Raising a lower bound with batches of operators: 5 electrons in 5 orbitals of CH₂=CH···CH₃···N=CH₂ with C1 1.93 Å from C5 and 1.88 Å from N

The reacting complex CH₂=CH···CH₃···N=CH₂, with C1 1.93 Å from C5 and 1.88 Å from N, in a straight line. Bond lengths in Å: C1–H4 1.08. We keep 5 electrons in 5 atom-centred combinations of ROHF/6-31G orbitals of the doublet, and freeze the other 34. They are 1 = sp(C1→H4), 2 = s(H4), 3 = p(C1→C5), 4 = sp(C5→C1), 5 = p(N).

Let a_p and b_p remove an up and a down electron from orbital p, and E_pq = a_p†a_q + b_p†b_q. Then H = Σ h_pq E_pq + ½ Σ (pq|rs) (E_pq E_rs − δ_qr E_ps) is defined by these rounded integrals, with h_pq = h_qp and (pq|rs) = (qp|rs) = (rs|pq). Any others are set to zero. That can drop small repulsion integrals, apart from their mean field, which we add to h. With that and the rounding, this H is only a model of the active space. Energies are in millihartree.
h11 = −2112, h22 = −1712, h33 = −1940, h44 = −1570, h55 = −1382, h12 = −437, h13 = −75, h14 = −48, h15 = 47, h23 = −56, h24 = −19, h25 = 1, h34 = −205, h35 = −120, h45 = −21
(11|11) = 803, (11|22) = 498, (11|33) = 634, (11|44) = 312, (11|55) = 286, (22|22) = 830, (22|33) = 384, (22|44) = 259, (22|55) = 230, (33|33) = 681, (33|44) = 373, (33|55) = 282, (44|44) = 697, (44|55) = 164, (55|55) = 642
(12|12) = 14, (13|13) = 70, (14|14) = 2, (15|15) = 2, (23|23) = 4, (34|34) = 10, (35|35) = 3, (45|45) = 2
(11|12) = 6, (11|13) = 7, (11|14) = 3, (11|15) = 7, (11|23) = 2, (11|25) = −4, (11|34) = −22, (11|35) = −9, (11|45) = 6, (22|12) = 25, (22|13) = 15, (22|14) = 3, (22|15) = 2, (22|23) = −5, (22|24) = −2, (22|25) = −7, (22|35) = −3, (22|45) = 4, (33|12) = −12, (33|13) = 28, (33|14) = 4, (33|23) = 5, (33|25) = −2, (33|34) = −12, (33|35) = −9, (33|45) = 7, (44|13) = 36, (44|14) = −3, (44|15) = −2, (44|23) = 8, (44|34) = 8, (44|35) = −4, (44|45) = 12, (55|13) = −32, (55|14) = 5, (55|15) = 7, (55|23) = −4, (55|24) = −2, (55|34) = −14, (55|35) = −10, (55|45) = 12
(12|13) = 3, (12|34) = 2, (13|14) = −5, (13|24) = 2, (13|34) = 7, (13|35) = −2

E₀ is the lowest energy of this finite-basis H for 5 electrons with total spin 1/2. ⟨H⟩ is linear in the moments γ_pq = ⟨E_pq⟩ and Γ(pq|rs) = ⟨E_pq E_rs⟩ − δ_qr γ_ps, the spin-free one- and two-electron reduced density matrices (RDMs). As H is real, we can take the state to be real, with γ_pq = γ_qp and Γ(pq|rs) = Γ(rs|pq) = Γ(qp|sr). Minimizing ⟨H⟩ over all values of the moments that meet a chosen set of necessary conditions is a semidefinite program, and gives a lower bound (the variational 2-RDM method, or bootstrap).

Our operators are the excitations E_pq, the triplet excitations M_pq = √6 b_p†a_q, the singlet pairs S_pq = b_q a_p + b_p a_q, the triplet pairs T_pq = √6 a_q a_p, the hole pairs S† and T†, and c_p = √2 a_p and c†. The square roots only clear fractions. Averaging a state over all directions of its spin leaves γ and Γ unchanged, so we always do so, for trial states too. Then γ and Γ determine the averages of our operators' products.

The N-representability conditions that we impose are:
- Sum rules, two for the number of electrons and one for the total spin: Σ γ_pp = 5, Σ_r Γ(pq|rr) = 4γ_pq and Σ Γ(pq|qp) = −4.
- Box bounds: 0 ≤ γ_pp ≤ 2, 0 ≤ Γ(pp|qq) ≤ 4, and any other γ is within ±1 and Γ within ±2.
- ⟨A†A⟩ ≥ 0 for each single operator A above.
- The square O†O has ⟨O†O⟩ ≥ 0 for every real combination O of the operators in a chosen basis, so that their moment matrix ⟨A†B⟩ is positive semidefinite. It has a block for each type of operator, and the constant 1 counts as type E. Complete blocks give the P (S, T), Q (S†, T†) and G (E, M) conditions.

This H is small enough to diagonalize, so we do that first. To make a trial state, we take the main kets of the exact lowest state, and optimize and round their amplitudes. This trial state, which we don't normalize, gives an upper bound. In its kets, pq creates the singlet pair a_p†b_q† + a_q†b_p†, pp creates a_p†b_p†, and a lone p creates a_p†.
ψ = 50|11 44 5⟩ + 49|12 34 5⟩ + 46|11 34 5⟩ + 46|12 44 5⟩ + 34|12 33 5⟩ + 33|22 34 5⟩ + 31|11 33 5⟩ + 29|22 44 5⟩ + 26|22 33 5⟩ − 25|11 55 4⟩ − 23|12 55 4⟩ − 16|12 33 4⟩ − 15|11 33 4⟩ − 15|11 35 4⟩ − 15|12 35 4⟩ − 15|22 55 4⟩ − 13|22 33 4⟩ + 12|11 44 3⟩ − 12|11 55 3⟩ + 12|12 44 3⟩ − 12|12 55 3⟩ − 11|22 35 4⟩ − 9|22 55 3⟩ + 8|22 44 3⟩ + 7|44 55 1⟩ + 6|34 55 1⟩ + 6|34 55 2⟩ + 6|44 55 2⟩ + 5|11 34 2⟩ + 5|33 55 1⟩ + 5|33 55 2⟩ + 4|11 44 2⟩ − 4|13 55 4⟩ + 4|15 33 4⟩ − 4|22 34 1⟩ − 4|23 55 4⟩ + 4|25 33 4⟩ − 3|11 25 4⟩ + 3|11 33 2⟩ + 3|13 24 5⟩ − 3|22 44 1⟩ + 3|35 44 1⟩ + 3|35 44 2⟩ + 2|15 22 4⟩ − 2|22 33 1⟩ − 2|33 44 5⟩
Its energy is U ≈ −6451.995, and its correlation energy, counted from the determinant of its most occupied natural orbitals, is 47. The orbitals hold 1.14, 0.85, 0.88, 1.10 and 1.04 electrons, each rounded separately. By the gap we mean U minus the lower bound, and by a gain or loss a rise or fall of the lower bound. We also solve with complete blocks beforehand, and use that bound and E₀ to judge our progress and decide when to stop.

We start from 79 operators, and add 6 by a quick search that, after each solve, takes the candidate with the highest estimated gain per operator. That gives this basis:
Complete blocks: c, c†
Block E: all but E15, E25, E35, E45 and E53
Block M: all but M15, M25, M35, M45, M51, M52, M53 and M54
Block S: all but S25 and S45
Block S†: all but S15†, S25† and S45†
Block T: all but T15, T25, T35 and T45
Block T†: all but T15†, T25†, T35† and T45†
The bound is then −6495.3.

For a large molecule, one solve for each operator is too slow, so here we add batches of up to 4. A candidate is an operator or small group that would give its block a negative eigenvalue at the minimizer, and its square is that of the lowest eigenvector. In each round we shortlist up to 80 candidates, by cheap estimates that use ψ. Choices are made before rounding, and ties or very near ties are broken arbitrarily. Gains, losses and computed bounds follow from the rounded gaps, so a very small gain or loss shows as zero. Moments, matrix entries, weights and other diagnostics are each rounded from unrounded values, so they can disagree in the last digits, or show as zero when small. Numbers are computed in floating point unless they are called proved. Proved bounds are rounded outwards, and the windows between them come from the printed numbers, as do percentages. By the minimizer we mean the optimal moments, taken near their analytic centre if they aren't unique.

If a square averages to −v at the minimizer, forcing it up to zero should raise the bound by about kv²/2, where k is its stiffness. A new operator often gains more than that, since it allows other squares too. One extra solve gives the stiffness of every square: 1/k = gᵀ(∇²Φ)⁻¹g, where g is the gradient of that average with respect to the independent moments, and Φ = −μ Σ log det is the interior-point solver's barrier, summed over the blocks and scalar inequalities, at the central path's point with μ = gap/200.

Candidates can overlap, if they push the minimizer the same way. With C_ij = g_iᵀ(∇²Φ)⁻¹g_j, the overlap of two is C_ij/√(C_ii C_jj), and a batch's joint estimate is the maximum of w·v − wᵀCw/2 over weights w ≥ 0. We fill batches in several ways: by violation per operator, by estimate per operator, by whatever adds most to the joint estimate per operator, and by estimate within each of the two most promising blocks, if that gives a full batch that is new. To offset the factors √6, we divide the violations in blocks M, T and T† by 3 before comparing them. We then solve again for each batch and keep the best. The gains of single candidates and pairs are shown only for comparison, and the pairs are mostly those with the lowest and highest overlaps.

The dual solution is a certificate: it writes ⟨H⟩ as the bound plus nonnegative terms, such as weighted squares. A term's slack is its value in ψ, so the slacks add up to the gap and show where the bound, or ψ, falls short. In a tight certificate, an operator's square can therefore have a large weight only if the operator nearly annihilates ψ. A certificate's split into squares isn't unique, so squares that we quote in different places can come from different splits.

Round 1. The gap is 43.3.
Terms with most slack, taking at most one from each block: the square of E11 + 0.97 E33 + 0.59 E31 − 2.62 + … with weight 25 has 8; the square of c2 − 0.94 c1 + 0.66 c3 − 0.5 c4 + … with weight 43 has 5.
The candidates in any of the batches:
add | lowest eigenvector of the enlarged matrix | eigenvalue −v | eigenvector's square in ψ | k | kv²/2 | gain
E15 | 0.6 E15 − 0.4 E24 + 0.4 E23 − 0.3 E14 + … | −0.66 | 0.13 | 120 | 26 | 17.0
E25 | 0.6 E25 − 0.5 E14 + 0.5 E13 − 0.3 E24 + … | −0.37 | 0.15 | 61 | 4.2 | 3.4
E35 | 0.7 E35 + 0.5 E22 − 0.5 E44 + 0.1 E43 + … | −2.1 | 0.46 | 2.3 | 5.1 | 7.2
E45 | 0.7 E45 − 0.5 E43 + 0.3 E44 − 0.2 E33 + … | −0.59 | 0.15 | 23 | 4.0 | 2.5
E53 | 0.7 E53 + 0.5 E22 − 0.4 E44 − 0.2 E21 + … | −2.4 | 0.24 | 2.6 | 7.5 | 10.0
M25 | 0.7 M23 − 0.7 M25 − 0.2 M24 + 0.1 M11 + … | −3.7 | 0.54 | 3.2 | 22 | 12.3
M45 | 0.7 M43 + 0.6 M45 + 0.2 M11 + 0.2 M21 + … | −2.7 | 1.1 | 3.4 | 12 | 9.0
M52 | 0.7 M52 − 0.6 M32 + 0.3 M31 − 0.1 M11 + … | −3.4 | 0.71 | 3.2 | 18 | 13.7
M54 | 0.7 M34 + 0.6 M54 + 0.2 M11 + 0.1 M12 + … | −3.3 | 0.54 | 3.0 | 16 | 8.4
S25 | 0.7 S25 + 0.6 S23 − 0.2 S15 − 0.2 S14 + … | −2.0 | 0.30 | 2.7 | 5.4 | 5.1
S15† | 0.6 S15† − 0.4 S55† − 0.3 S24† − 0.3 S14† + … | −0.72 | 0.085 | 43 | 11 | 16.1
S25† | 0.7 S25† + 0.6 S23† + 0.2 S13† − 0.2 S14† + … | −2.2 | 0.21 | 0.86 | 2.1 | 8.0
Some pairs of them:
one | other | overlap | gain from both
E35 | S25 | −0.01 | 10.0
E35 | S25† | −0.16 | 11.7
M25 | M52 | 0.97 | 16.2
M45 | M54 | 0.91 | 11.6
The batches:
filled by | candidates | sum of estimates | joint estimate | gain
most violated | E53; S25†; E35; S25 | 20.1 | 11 | 17.3
highest estimates | E15; M25; M52; M54 | 82 | 40 | 23.3
best joint estimate | E15; M25; E45; S15† | 63.0 | 45 | 25.1
block E only | E15; E53; E35; E25 | 42.8 | 32 | 29.3
block M only | M25; M52; M54; M45 | 68 | 24 | 20.2
We keep E15, E25, E35 and E53.

Round 2. The gap is 14.04.
Terms with most slack: the square of M34 − 0.99 M33 − 0.92 M43 + 0.44 M44 + … with weight 35 has 3.9; the square of E22 + 0.84 E11 + 0.55 E31 − 1.46 + … with weight 104 has 1.5; the square of S44† + 0.63 S34† + 0.56 S55† + 0.39 S11† + … with weight 28 has 0.9.
The candidates in any of the batches:
add | eigenvector | −v | in ψ | k | kv²/2 | gain
E45 | 0.8 E45 + 0.3 E35 − 0.3 E43 + 0.3 E44 + … | −0.20 | 0.016 | 74 | 1.5 | 2.79
M25 | 0.5 M22 − 0.4 M24 − 0.4 M21 − 0.2 M25 + … | −0.024 | 0.041 | 550 | 0.16 | 0.30
M35 | 0.7 M33 − 0.5 M34 − 0.3 M35 + 0.2 M43 + … | −0.11 | 0.069 | 210 | 1.3 | 1.59
S45 | 0.6 S45 − 0.5 S34 + 0.5 S44 − 0.2 S35 + … | −0.14 | 0.032 | 64 | 0.63 | 0.60
S45† | 0.8 S45† + 0.5 S35† + 0.3 S33† + 0.2 S24† + … | −0.17 | 0.019 | 100 | 1.4 | 2.18
T35 | 0.8 T12 + 0.5 T34 + 0.2 T35 − 0.1 T13 + … | −0.0054 | 0.022 | 520 | 0.01 | 0.06
Some pairs of them:
one | other | overlap | gain from both
E45 | S45 | 0.76 | 2.92
E45 | T35 | −0.42 | 2.81
M35 | S45† | 0.54 | 2.42
S45 | S45† | −0.09 | 2.76
The batches:
filled by | candidates | sum of estimates | joint estimate | gain
most violated | E45; S45†; S45; M35 | 4.83 | 2.4 | 3.19
highest estimates | E45; S45†; M35; S45 | 4.83 | 2.4 | 3.19
best joint estimate | E45; S45†; T35; M25 | 3.07 | 2.7 | 3.30
We keep E45, M25, S45† and T35. The new certificate has E45 in the square of E11 + 0.99 E22 − 0.34 E45 − 2.47 + …, with weight 105.

Round 3. The gap is 10.74.
The off-diagonal moments that lower the minimizer's energy most, relative to ψ, are γ35 = 0.41 (0.37 in ψ; coefficient −240 in ⟨H⟩, counting every term with this moment), γ15 = −0.151 (−0.123 in ψ; coefficient 94 in ⟨H⟩), γ23 = 0.054 (0.042 in ψ; coefficient −112 in ⟨H⟩) and Γ(13|13) = −0.025 (−0.007 in ψ; coefficient 70 in ⟨H⟩).
The candidates in any of the batches:
add | eigenvector | −v | in ψ | k | kv²/2 | gain
M45 | 0.7 M43 + 0.4 M11 − 0.4 M44 − 0.2 M45 + … | −0.015 | 0.017 | 2200 | 0.25 | 0.53
M51 | 0.7 M11 + 0.5 M22 − 0.2 M33 − 0.1 M51 + … | −0.0080 | 0.012 | 5400 | 0.17 | 0.41
M52 | 0.6 M22 + 0.6 M11 + 0.4 M12 − 0.2 M52 + … | −0.0085 | 0.012 | 2900 | 0.10 | 0.27
M54 | 0.6 M34 − 0.4 M11 + 0.4 M44 + 0.2 M54 + … | −0.010 | 0.014 | 4400 | 0.22 | 0.41
S25 | 0.5 S25 − 0.5 S15 + 0.4 S33 + 0.3 S12 + … | −0.018 | 0.010 | 1200 | 0.19 | 0.23
S45 | 0.6 S45 + 0.5 S22 − 0.5 S12 − 0.3 S33 + … | −0.011 | 0.0083 | 750 | 0.05 | 0.04
S15† | 0.7 S55† + 0.4 S11† − 0.3 S15† + 0.3 S44† + … | −0.011 | 0.0038 | 3100 | 0.19 | 0.34
S25† | 0.7 S55† + 0.4 S35† + 0.3 S33† + 0.2 S25† + … | −0.0093 | 0.0045 | 4300 | 0.19 | 0.25
T25 | 0.9 T12 + 0.3 T34 + 0.1 T35 − 0.1 T25 + … | −0.0043 | 0.0065 | 16000 | 0.15 | 0.17
Some pairs of them:
one | other | overlap | gain from both
M51 | M52 | 0.91 | 0.46
M51 | T25 | −0.17 | 0.58
M52 | S25† | 0.05 | 0.56
S15† | S25† | 0.60 | 0.47
The batches:
filled by | candidates | sum of estimates | joint estimate | gain
most violated | S25; S45; S15†; S25† | 0.62 | 0.38 | 0.68
highest estimates | M45; M54; S25†; S25 | 0.85 | 0.87 | 1.46
best joint estimate | M45; M54; M51; T25 | 0.79 | 1.0 | 1.56
block M only | M45; M54; M51; M52 | 0.74 | 0.78 | 1.44
We keep M45, M51, M54 and T25.

With 12 operators added, the bound is −6461.18 and the gap is 9.18. We stop here, because little is left to gain in this way.

To judge what completing one block would gain, we can add up kv²/2 over the negative eigenvectors that it would have at the last minimizer:
block | lowest eigenvalue | Σ kv²/2 | gain
M | −0.028 | 0.24 | 0.49
S | −0.025 | 0.23 | 0.25
S† | −0.018 | 0.23 | 0.43
T | −0.0013 | 0.01 | 0.04
T† | −0.0018 | 0.02 | 0.03
Completing every block, which gives all of P, Q and G, would leave a gap of 8.02. Adding the T1 and T2 conditions as well, ⟨O†O + OO†⟩ ≥ 0 for every cubic O, would leave 1.935.

The sum-of-squares certificate for the conditions that we chose, rounded to rational numbers and verified in exact arithmetic, proves E₀ ≥ −6461.18. These are some of its main squares:
weight | operator | slack
589 | E11 + 0.49 E33 + 0.47 E22 − 2.28 + … | 0.8
360 | E22 + 0.48 E12 − 0.35 E21 − 1.53 + … | 0.5
292 | E44 + 0.52 E33 − 0.22 E43 − 1.55 + … | 0.5
105 | E33 + 0.39 E43 + 0.35 E53 − 0.98 + … | 0.6
79 | M11 − 0.52 M12 + 0.47 M21 − 0.22 M33 + … | 0.9
36 | M43 − 0.72 M44 − 0.69 M34 + 0.45 M33 + … | 1.4
The sum E11 + E22 counts the electrons in sp(C1→H4) and s(H4) together, and that number fluctuates much less than its parts: its variance is 0.018 in ψ, against 0.41 for E11 alone.
The operator E22 − 0.9 E21 takes an electron from the antibonding combination of s(H4) and sp(C1→H4), φ2 − 0.9φ1 (where φ_p is orbital p), which holds only 0.02 electrons. So its square averages to only 0.061 in ψ, against 1.1 for E22 alone.
The operator M11 + 0.9 M21 puts an electron into the bonding combination of sp(C1→H4) and s(H4), φ1 + 0.9φ2, which already holds 1.97 electrons. So its square averages to only 0.066 in ψ, against 1.7 for M11 alone.

With the trial state, we have proved −6461.18 ≤ E₀ ≤ −6451.99, a window of 9.19, or 20% of ψ's correlation energy. Our earlier diagonalization gave E₀ ≈ −6453.53, so the lower bound is off by 7.65 and the upper by 1.54.